Zero-range trimers of one atom each of ⁸⁸Sr, ⁴⁰K and ²³Na

One atom each of ⁸⁸Sr, ⁴⁰K and ²³Na are at rest in the continuum, with orbital angular momentum L = 0. Units are such that ħ²/2m = 23/88, 23/40 and 1. The ⁸⁸Sr–²³Na and ⁴⁰K–²³Na pairs alone have zero-range s-wave forces, which act only while the third particle's wave number q is below Λ = 1. The scattering length is a₁ = −30, −200, −1000, ∞, 5000, 200 or 20 for the first, with a₂ = ∞. Enclose the trimers' energies E = −B.

Bounds and ranges are rounded outwards (lower ends down, upper ends up), with λ and each entry of Schur's maximum rounded up. Percentage excesses and successive ratios come from the printed bounds.

Counting levels. Below the dimer threshold, the number of levels under −B equals the number of eigenvalues above 1 of the Skorniakov–Ter-Martirosian kernel K(q, q′) on 0 < q < Λ (Birman–Schwinger). With k = ħ²/2m, a pair ij and its spectator l have kinetic energy κp² + νq², where κ = kᵢ + kⱼ and ν = kₗ + kᵢkⱼ/κ, and d(q) is the pair's inverse scattering amplitude. Passing a particle k from a pair κ to a pair κ′ contributes w/(π sin φ) times the Legendre function Q₀(z) = artanh(1/z), where sin φ = k/√(κκ′) and w counts the exchanges:
⁸⁸Sr–²³Na has κ = 111/88 and ν ≈ 0.7822, so d₁(q) = √(0.6201q² + (88/111)B) − 1/a₁;
⁴⁰K–²³Na has κ = 63/40 and ν ≈ 0.6264, so d₂(q) = √(0.3977q² + (40/63)B) − 1/a₂;
w = 1 and sin φ ≈ 0.7095 give K₁₂ ≈ 0.4487 Q₀[((63/40)q² + (111/88)q′² + B)/(2qq′)]/√(d₁(q) d₂(q′)).
K is symmetric, and its other blocks vanish. These decimals are rounded, and everything is calculated from the unrounded κ, ν and sin φ.

Scale invariance. At B = 1/a = 0 and without the cut-off, each block multiplies q^(is − 1/2) by 2w sinh(φs)/[s sin 2φ cosh(πs/2)], with q measured in units of √κ. At s = 0 these form the matrix [0, 1.5776; 1.5776, 0], whose top eigenvalue is at most λ = 1.578. It falls to 1 at s₀ ∈ [0.69514, 0.69515], so when every a is infinite there is an Efimov tower, with energy ratios tending to exp(2π/s₀) ≈ 8.42×10³. Since Q₀ is positive and falls as B grows, Schur's test rules out levels below −B if d(q) ≥ λq√(ν/κ) for all q < Λ. Take a₁ = ∞. The worst q is Λ, so B ≤ max of κ(λΛ√(ν/κ) + 1/a)² − νΛ², that is of 1.17 and 0.934.

Sharper tests. A trace of K² or K⁴ below 1 also excludes levels. For two-sided bounds, K is interpolated at n Gauss points on each of about 9 panels (more at shallower depths). Analyticity bounds the error in the Hilbert–Schmidt norm by a δ ∝ 3⁻ⁿ, and no eigenvalue moves by more. For the lowest level:
test | B ≥ | B ≤ | its excess over the best lower bound | time
Schur's test | – | 1.17 | 58349% | <0.01 s
tr K² < 1 | – | 0.0289 | 1344% | 0.08 s
tr K⁴ < 1 | – | 0.00937 | 368% | 0.07 s
n = 7, δ ≈ 0.16 | – | 0.0130 | 549% | 0.2 s
n = 10, δ ≈ 0.0058 | 0.0018 | 0.0024 | 20% | 0.2 s
n = 14, δ ≈ 7.1×10⁻⁵ | 0.001999 | 0.002004 | 0.11% | 0.2 s
n = 19, δ ≈ 2.9×10⁻⁷ | 0.00200176 | 0.00200180 | 0.0020% | 0.3 s
At that level K's largest eigenvalues in size are about 1.000, −1.000, 0.394, −0.394 and −0.149; all but the 1 are slack in the traces. As the depth below threshold shrinks, the three highest eigenvalues rise (uncertified; the trace runs over all, unrounded):
depth | first | second | third | tr K²
0.2 | 0.3661 | 0.0409 | 0.00550 | 0.2715
0.02 | 0.7401 | 0.1907 | 0.0514 | 1.174
0.002 | 1.000 | 0.3942 | 0.1492 | 2.364
0.0002 | 1.165 | 0.5906 | 0.2757 | 3.608
2×10⁻⁵ | 1.271 | 0.7590 | 0.4101 | 4.859
2×10⁻⁷ | 1.392 | 1.007 | 0.6592 | 7.364
2×10⁻⁹ | 1.454 | 1.167 | 0.8587 | 9.868

The spectrum, with n = 19 (14 for the last column) and up to five levels. Depths are measured from the threshold.
a₁ | threshold B | depths of the levels | any other is shallower than
−30 | 0 | [0.0002006, 0.0002008] | 8×10⁻¹⁰
−200 | 0 | [0.001629, 0.001630] | 8×10⁻¹⁰
−1000 | 0 | [0.001924, 0.001925] | 8×10⁻¹⁰
∞ | 0 | [0.0020017, 0.0020018]; [2.3731×10⁻⁷, 2.3733×10⁻⁷] | 8×10⁻¹⁰
5000 | 5.045×10⁻⁸ | [0.002017, 0.002018]; [3.899×10⁻⁷, 3.900×10⁻⁷] | 8×10⁻¹⁰
200 | 3.153×10⁻⁵ | [0.002377, 0.002378] | 3×10⁻⁹
20 | 0.003153 | [0.004601, 0.004602] | 3×10⁻⁷
At a = ∞ successive ratios lie in [8434, 8436], against the limit of about 8.42×10³.